A ring of 14 squares around 1/6 of a flux quantum

A B C D
E ○ F G
H I J K
L M N ·

A flux f = 1/6 threads the hole ○, and the lettered unit squares are field-free, with Neumann walls. Bound the lowest eigenvalue λ₁ of the continuum magnetic Laplacian.

Bounds, including those on the difference between two levels, are rounded outwards (lower ones down, upper ones up). Gaps and that difference come from the printed bounds.

For an upper bound, let ψ have constant modulus, and let its phase change only across the strips from the hole to the outside: B and E of length 1; FG and IM of length 2. They add like resistors, to Σ1/length = 3, so λ₁ ≤ (π/3)²/(14×3) ≤ 0.0262.

From below, split ψ into its means on the squares and a remainder, which costs at least π². That gives 1/λ₁ ≤ 1/a + 1/π², where a is the lowest level of the squares' graph Laplacian, with the phase π/3 on HI and LM. Less 0.0115, that matrix has these Gaussian pivots:

square | neighbours | diagonal | pivot
A | B E | 1.9885 | 1.988
B | A C | 1.9885 | 1.486
C | B D F | 2.9885 | 2.315
D | C G | 1.9885 | 1.557
E | A H | 1.9885 | 1.252
F | C G J | 2.9885 | 2.409
G | D F K | 2.9885 | 1.647
H | E I L | 2.9885 | 2.166
I | H J M | 2.9885 | 2.527
J | F I K N | 3.9885 | 2.976
K | G J | 1.9885 | 0.773
L | H M | 1.9885 | 1.401
M | I L N | 2.9885 | 1.383
N | J M | 1.9885 | 0.0012

All 14 are positive, so a > 0.0115 and λ₁ ≥ 0.0114. On Crouzeix–Raviart triangles of diameter h:

h | edges | Liu's bound | linear Ritz | gap/Ritz | time
1 | 94 | 0.0127 | 0.0164 | 23% | 20 ms
1/2 | 356 | 0.0136 | 0.0152 | 11% | 30 ms
1/4 | 1384 | 0.01406 | 0.01464 | 4.0% | 60 ms
1/8 | 5456 | 0.01422 | 0.01446 | 1.7% | 0.2 s

Given Liu's bound on a higher level, Lehmann–Goerisch with quartic elements encloses two.

f | graph bound | given | λ₁ | λ₂ | strips' bound
1/10 | 0.00419 | λ₃ ≥ 0.607 | 0.005212 to 0.005213 | 0.4190 to 0.4192 | π²/1050 ≤ 0.00940
1/6 | 0.0114 | λ₃ ≥ 0.656 | 0.01434 to 0.01435 | 0.3734 to 0.3735 | π²/378 ≤ 0.0262
1/5 | 0.0164 | λ₃ ≥ 0.681 | 0.02050 to 0.02051 | 0.3503 to 0.3504 | 2π²/525 ≤ 0.0376
3/10 | 0.0358 | λ₃ ≥ 0.754 | 0.04446 to 0.04447 | 0.2845 to 0.2846 | 3π²/350 ≤ 0.0846
2/5 | 0.0584 | λ₃ ≥ 0.812 | 0.07257 to 0.07259 | 0.2304 to 0.2306 | 8π²/525 ≤ 0.151
9/20 | 0.0676 | λ₃ ≥ 0.829 | 0.08394 to 0.08395 | 0.2125 to 0.2126 | 27π²/1400 ≤ 0.191
1/2 | 0.0713 | λ₃ ≥ 0.835 | 0.08858 to 0.08859 | 0.2057 to 0.2058 | π²/42 ≤ 0.235

At f = 1/2 they avoid crossing by 0.117 to 0.118, and the lower quartic state has these probabilities, in percent and uncertified:

 0.1  1.6  5.9  8.5
 1.6    ○  8.4  9.7
 5.9  8.4 10.1 10.8
 8.5  9.7 10.8    ·